The ground-state spin of Cu₁₂Cr₃ as a gyroelongated triangular cupola

Sites 1…12 are Cu²⁺ (s = 1/2); sites 13, 14, 15 are Cr³⁺ (s = 3/2). H = Σ J Sᵢ·Sⱼ over 33 bonds (model values, cm⁻¹):
J = 40 on the path 1–2–…–12, 1–6, 1–7, 1–8, 2–8, 2–9, 3–9, 3–10, 4–10, 4–11, 5–11, 5–12, 6–12, 7–12
J = 10 on 1–13, 2–13, 3–14, 4–14, 5–15, 6–15, 13–14, 13–15, 14–15
Without diagonalizing, which total spin from 1/2 to 21/2 has the least energy E(S)? M is the total Sᶻ.

Bounds are rounded outwards (lower ones down, upper ones up) unless marked “about”. Differences and the percentage come from the printed bounds.

Lieb–Mattis fails on the loop 1–2–8–1, with its 3 antiferromagnetic bonds. A best collinear state turns 2, 4, 6, 7, 9, 11, 13 down and frustrates 10 bonds, for an energy −352.5 + 2×105 = −142.5 and |M| = 3/2. A matrix-product state certifies E(1/2) ≤ −295.06. Any sector with a lower bound above that is out.

Split H − 50M into solvable pieces, whose minima add up to a lower bound. S(A) sums the spins on the sites A, and a ⊗ b → c gives the sizes of two spins and of their sum. M′ is a piece's own M:
  10 S₁·S₂ − 10M′ is least at 1/2 ⊗ 1/2 → 0: 10×(−0.75) − 10×0 = −7.5; likewise S₃·S₄ and S₅·S₆
  20 S₁·S₆ − 20M′ is least at 1/2 ⊗ 1/2 → 0: 20×(−0.75) − 20×0 = −15; likewise S₂·S₃ and S₄·S₅
  20 S₇·S₈ − 20M′ is least at 1/2 ⊗ 1/2 → 0: 20×(−0.75) − 20×0 = −15; likewise S₇·S₁₂, S₈·S₉, S₉·S₁₀, S₁₀·S₁₁ and S₁₁·S₁₂
  10 S(1,2,8)² is least at spin 1/2: 10×0.75 = 7.5; likewise S(3,4,10)² and S(5,6,12)²
  5 S(1,2,13)² − 15M′ is least at spin 1/2: 5×0.75 − 15×(1/2) = −3.75; likewise S(3,4,14)² and S(5,6,15)²
  10 S(1,6,7)² is least at spin 1/2: 10×0.75 = 7.5; likewise S(2,3,9)² and S(4,5,11)²
  10 S(1,7,8)² − 5M′ is least at spin 1/2: 10×0.75 − 5×(1/2) = 5; likewise S(2,8,9)², S(3,9,10)², S(4,10,11)², S(5,11,12)² and S(6,7,12)²
  5 S(13,14,15)² − 35M′ is least at spin 5/2: 5×8.75 − 35×(5/2) = −43.75
Bonds in several pieces get their full J: 20 + 2×10 = 40 on 1–2; 2×20 = 40 on 1–6, 1–7, 1–8, 7–8 (and bonds equivalent by symmetry). The pieces' fields total 20 + 15 + 10 + 5 = 50 on 1…6; 2×20 + 2×5 = 50 on 7…12; 35 + 15 = 50 on 13, 14, 15. Subtract the squares' s(s+1) terms, 405. The sum is −3×7.5 − 3×15 − 6×15 + 3×7.5 − 3×3.75 + 3×7.5 + 6×5 − 43.75 − 405 = −542.5, so at M = S, E(S) ≥ −542.5 + 50S. That reaches −295.06 at S ≈ 4.95, and excludes S ≥ 11/2.

A moment bound minimizes ⟨H⟩ requiring only ⟨O†O⟩ ≥ 0 for spin polynomials O of a given degree, and that S² acts as S(S+1) in the moments used. Optimality adds two facts about a sector's lowest state: ⟨[H, Sᵢ·Sⱼ×Sₖ]⟩ = 0, and ⟨[O, [H, O]]⟩ ≥ 0 for O = Σ c Sᵢ·Sⱼ. Certified bounds on E(S) (costs are for S = 1/2), with a dash where one wasn't run:
S | multiplets | degree 1 (22 moments, <0.1 s) ≥ | degree 2 (786, 1 s) ≥ | + optimality (786, 3 s) ≥ | trial ≤
1/2 | 4914 | −470.58 | −308.93 | −306.18 | −295.06
3/2 | 8124 | −459.08 | −298.29 | −294.90 | −280.21
5/2 | 8826 | −439.23 | −278.50 | – | –
7/2 | 7408 | −410.95 | −249.30 | – | –
9/2 | 5003 | −374.15 | −210.89 | – | –
The spins not listed are already excluded.

Degree 1 removes none; degree 2 removes S = 5/2, 7/2 and 9/2; optimality removes S = 3/2. E(1/2) is enclosed to 11.12 cm⁻¹ (3.8% of 295.06). So the ground state has S = 1/2, and not the collinear 3/2. The lowest level of another spin lies between −294.9 + 295.06 = 0.16 and −280.21 + 306.18 = 25.97 cm⁻¹ higher. In H − hM, no higher spin crosses before h = 0.16 cm⁻¹, about 0.17 T at g = 2 (0.9337 cm⁻¹ per tesla).

Uncertified, symmetrized ⟨Sᵢ·Sⱼ⟩ at S = 1/2 in the last relaxation (trial state in brackets), for one bond of each symmetry class: −0.24 (−0.25) on 1–2, −0.42 (−0.50) on 1–6, −0.11 (−0.06) on 1–7, −0.15 (−0.10) on 1–8, −0.39 (−0.28) on 1–13, −0.37 (−0.41) on 7–8, −1.75 (−1.71) on 13–14.